Glauber dynamics of a lattice gas on the triangular lattice with a site on every edge

Every site of the triangular lattice with a site on every edge (each corner site has 6 neighbours; each edge site has 2 neighbours) has a particle (●) or none (○). A configuration's weight has a factor 1/3 per bond with both ends occupied, 1/5 per particle on corner sites and 2 per particle on edge sites. At rate 1 each site is redrawn given the rest. Bound the generator's least nonzero decay rate Δ, for all large periodic systems whose sides are multiples of 6 cells.

All bounds and ranges are rounded outwards (lower limits down, upper ones up). The percentage width comes from the printed bounds.

Dobrushin's bound. A one-site difference between two coupled copies heals at rate 1. It spreads to a neighbour no faster than its influence, the total variation by which it changes that neighbour's law. So Δ ≥ 1 − Σ influence. Throughout, outside neighbours are treated as independent, even if shared or adjacent, which only adds cases. A site's law, as one neighbour (the partner) changes, with one row for each value of its odds:
other neighbours | odds ●:○ without the partner | P(●) if the partner is ●, ○ | influence (decimals rounded up)
corner site:
●●●●● | 1:1215 | 1/3646, 1/1216 | 0.00055
●●●●○ | 1:405 | 1/1216, 1/406 | 0.0017
●●●○○ | 1:135 | 1/406, 1/136 | 135/27608
●●○○○ | 1:45 | 1/136, 1/46 | 45/3128
●○○○○ | 1:15 | 1/46, 1/16 | 15/368
○○○○○ | 1:5 | 1/16, 1/6 | 5/48
edge site:
● | 2:3 | 2/11, 2/5 | 12/55
○ | 2:1 | 2/5, 2/3 | 4/15
Here weighting corner and edge sites 11:4 multiplies each term by the neighbour's weight over the site's, and 1 − max((24/11)·4/15, (11/2)·5/48) gives Δ ≥ 23/55.

Pairs. Minus the generator is a sum H of projectors hₓ = 1 − (conditional average over site x), which commute unless adjacent, so H² ≥ H + Σ{h,h′} over bonds. Also {h,h′} ≥ −c(th + h′/t) for any t > 0, with c the two sites' maximal correlation given the rest. The largest distinct values:
their odds without each other | joint weights | c²
1:45, 2:3 | [[2,9], [270,405]] | 1620²/(11·675·272·414) = 27/8602
1:45, 2:1 | [[2,3], [270,135]] | 540²/(5·405·272·138) = 3/782
1:15, 2:3 | [[2,9], [90,135]] | 540²/(11·225·92·144) = 9/1012
1:15, 2:1 | [[2,3], [90,45]] | 180²/(5·135·92·48) = 1/92
1:5, 2:3 | [[2,9], [30,45]] | 180²/(11·75·32·54) = 1/44
1:5, 2:1 | [[2,3], [30,15]] | 60²/(5·45·32·18) = 1/36
So c ≤ 1/6. Then weighting corner and edge sites 7:4 multiplies each term by the neighbour's weight over the site's, and 1 − max((24/7)·1/6, (7/2)·1/6) gives Δ ≥ 5/12.

The coefficient of h may depend on the other sites, which h leaves alone. An exact check shows {h,h′} + ah + a′h′ ≥ 0 with these a, listed by the site's odds without its partner, for partner ●, ○:
corner site: 1:1215 → 0.06, −0.01; 1:405 → 0.08, −0.01; 1:135 → 0.1, −0.01; 1:45 → 0.14, −0.01; 1:15 → 0.21, 0; 1:5 → 0.39, 0.06
edge site: 2:3 → 0.18, 0.32; 2:1 → 0.03, 0.18
Over its bonds, a site's a add up, for example, to −3·0.01 + 3·0.14 = 0.39 amid ●●●○○○ (corner); −4·0.01 + 2·0.21 = 0.38 amid ●●○○○○ (corner); 5·0 + 0.39 = 0.39 amid ●○○○○○ (corner); 6·0.06 = 0.36 amid ○○○○○○ (corner); 2·0.18 = 0.36 amid ●● (edge); 0.32 + 0.03 = 0.35 amid ●○ (edge); 2·0.18 = 0.36 amid ○○ (edge). The largest possible sum is 0.39, so Δ ≥ 0.61.

Clusters. A semidefinite program shares the products in H² among the bonds and the connected sets of k sites, so that each set's Σb{h,h′} + Σah is ≥ 0 for every boundary. Then Δ ≥ 1 − Σa, summed over the sets that contain a site.
k | shapes | boundary cases | Δ ≥ (each a constant) | Δ ≥ (each a depends on the neighbours) | unknowns in the latter | seconds
2 | 1 | 12 | 0.422 | 0.656 | 16 | 0.02
3 | 2 | 48 | 0.539 | 0.730 | 54 | 0.08
4 | 2 | 88 | 0.597 | 0.764 | 84 | 1
5 | 4 | 259 | 0.645 | 0.792 | 158 | 28
Without the positive products of non-neighbours, k = 5 gives 0.685.

Upper bound. Δ ≤ ⟨H²⟩/⟨H⟩ for any test function. Take Σεₓuₓ, with u = 1, 0 on ●, ○ and ε alternating in sign, of size 4:1 on corner and edge sites. With dₓ = hₓuₓ, the ratio is 1 + 2Σ_bonds Re(ε*ε′)⟨dd′⟩/Σ_sites |ε|²⟨d²⟩. Each average lies between its extremes over all boundary conditions of a surrounding patch:
patch | ⟨d²⟩ corner | ⟨d²⟩ edge | ⟨dd′⟩ | Δ ≤
8 sites (0.02 s) | 0.0056 to 0.0221 | 0.222 to 0.225 | 0.00151 to 0.00576 | 0.930
10 sites (0.02 s) | 0.0056 to 0.0139 | 0.222 to 0.224 | 0.00151 to 0.00575 | 0.919
14 sites (0.04 s) | 0.00568 to 0.00666 | 0.2224 to 0.2229 | 0.00151 to 0.0045 | 0.907
20 sites (1 s) | 0.00569 to 0.00604 | 0.22242 to 0.22249 | 0.00151 to 0.00166 | 0.906
Per cell, the last is 1 + (−48·0.00151)/(16·0.00604 + 3·0.22249). So 0.792 ≤ Δ ≤ 0.906, a width of 13% of the upper bound.